Ising model on the checkerboard lattice: how to share the energy among clusters

The infinite checkerboard lattice consists of the integer points (x, y) with x + y odd, with metric R² = x² + y². Only symmetries that also keep the grid of points with x and y both even count. Each site has a spin σ = ±1, and H = Σ J σᵢσⱼ, counting each pair once, with couplings labelled by symmetry class.

class | R² | example | pairs per site
1 | 2 | (1,0) to (0,1) | 2
2 | 4 | (−1,0) to (1,0) | 1
4 | 10 | (3,0) to (0,1) | 4

Bound the ground-state energy per site, E₀, for (J₁, J₂, J₄) = (3, −3, −2), (−6, 3, 5) and (5, −2, −1).

With spatial averages C = ⟨σᵢσⱼ⟩, the energy per site is E = 2J₁C₁ + J₂C₂ + 4J₄C₄. If a cluster's energy ε averages to E over its symmetry images, then E₀ ≥ min ε. Equal shares divide each coefficient by the number of such terms in the cluster. Optimized shares, from a linear program, move weight between terms that are congruent under the lattice's symmetries. Consistent marginals also allow differences of congruent products that are not in H, which average to zero too. Every bound is checked exactly on all states. The clusters need not be nested, and a site's letter also stands for its value.

sites | cluster | terms in C₁, C₂, C₄ | states up to symmetry
4 | a (0,−1), b (1,0), c (3,0), d (0,1) | 2, 2, 2 | 12
6 | a (0,−1), b (−3,0), c (−1,0), d (1,0), e (3,0), f (0,1) | 4, 4, 4 | 30
8 | a (0,−3), b (0,−1), c (−3,0), d (−1,0), e (1,0), f (3,0), g (0,1), k (0,3) | 4, 6, 8 | 55
9 | a (1,−2), b (0,−1), c (2,−1), d (−1,0), e (1,0), f (3,0), g (0,1), k (2,1), l (1,2) | 12, 4, 8 | 168
12 | a (0,−1), b (2,−1), c (−1,0), d (1,0), e (3,0), f (0,1), g (2,1), k (−1,2), l (1,2), m (3,2), o (0,3), p (2,3) | 16, 8, 16 | 570

The 4-site cluster can be checked by hand. The table below lists its states up to symmetry and a flip of all spins, with their sums of the terms in C₁, C₂, C₄, and their energies.
For (3, −3, −2), equal shares for (C₁, C₂, C₄) are (3, −3/2, −4), which gives ε₁ ≥ −14. Adding −(7/2)bc + (7/2)ad, which averages to 0, gives ε₁′ ≥ −7.
For (−6, 3, 5), equal shares are (−6, 3/2, 10), which gives ε₂ ≥ −32. Adding −8bc + 8ad, which averages to 0, gives ε₂′ ≥ −16.
For (5, −2, −1), equal shares are (5, −1, −2), which gives ε₃ ≥ −14. Adding −3bc + 3ad, which averages to 0, gives ε₃′ ≥ −8.

abcd | sums of its terms | 2ε₁ | ε₁′ | 2ε₂ | ε₂′ | ε₃ | ε₃′
++++ | 2, 2, 2 | −10 | −5 | 22 | 11 | 4 | 4
+++− | 0, 0, 0 | 0 | −7 | 0 | −16 | 0 | −6
++−+ | 2, 0, −2 | 28 | 21 | −64 | −16 | 14 | 20
++−− | 0, −2, 0 | 6 | 3 | −6 | −3 | 2 | 2
+−++ | −2, 0, 2 | −28 | −7 | 64 | 48 | −14 | −8
+−−+ | −2, 2, −2 | −2 | −1 | −10 | −5 | −8 | −8

For (3, −3, −2), take σ = −1 only where 3x + y ≡ 1, 3 mod 8 (8-site cell). Its moments (C₁, C₂, C₄) are (−1/2, 0, 1/2), so E₀ ≤ −7. The table gives a lowest state of each cluster under equal shares, and its lower bounds. Gaps, in brackets, are relative to the ordering energy (a uniformly random configuration’s energy minus this one’s), 7. Consistent marginals gain nothing over optimized shares on these clusters. An entry “same” repeats the bound to its left.

sites | lowest state | equal | optimized
4 | +−++ | −14 (100%) | −7
6 | ++−−++ | −14 (100%) | −7
8 | +−−++−−+ | −13 (86%) | −7
9 | ++−−+++−+ | −15/2 (7.1%) | −7
12 | +++−−−+++−−− | −7 | same

So E₀ = −7. On 4 sites equal shares pick +−++, which, averaged over the cluster's symmetries, gives ⟨ad⟩ = 1 but ⟨bc⟩ = −1, although these are congruent.

For (−6, 3, 5), take σ = −1 only where x − y ≡ 1, 3 mod 8 (8-site cell). Its moments are (1/2, 0, −1/2), so E₀ ≤ −16. Gaps, in brackets, are relative to the ordering energy, 16. Consistent marginals gain nothing over optimized shares on these clusters.

sites | lowest state | equal | optimized
4 | ++−+ | −32 (100%) | −16
6 | +−++−+ | −32 (100%) | −16
8 | +−+−−+−+ | −33 (106%) | −16
9 | ++++−+−−− | −17 (6.3%) | −16
12 | ++++−+−+−−−− | −16 | same

So E₀ = −16.

For (5, −2, −1), take σ = −1 only where x ≡ 1 mod 2 (2-site cell). Its moments are (−1, 1, −1), so E₀ ≤ −8. Gaps, in brackets, are relative to the ordering energy, 8. Consistent marginals gain nothing over optimized shares on these clusters.

sites | lowest state | equal | optimized
4 | +−++ | −14 (75%) | −8
6 | ++−−++ | −14 (75%) | −8
8 | +−−++−−+ | −40/3 (67%) | −8
9 | +−−+++−−+ | −8 | same
12 | ++−−−++−−−++ | −8 | same

So E₀ = −8.

The linear programs for the two largest clusters took 0.06 s on 9 sites and 0.2 s on 12 sites.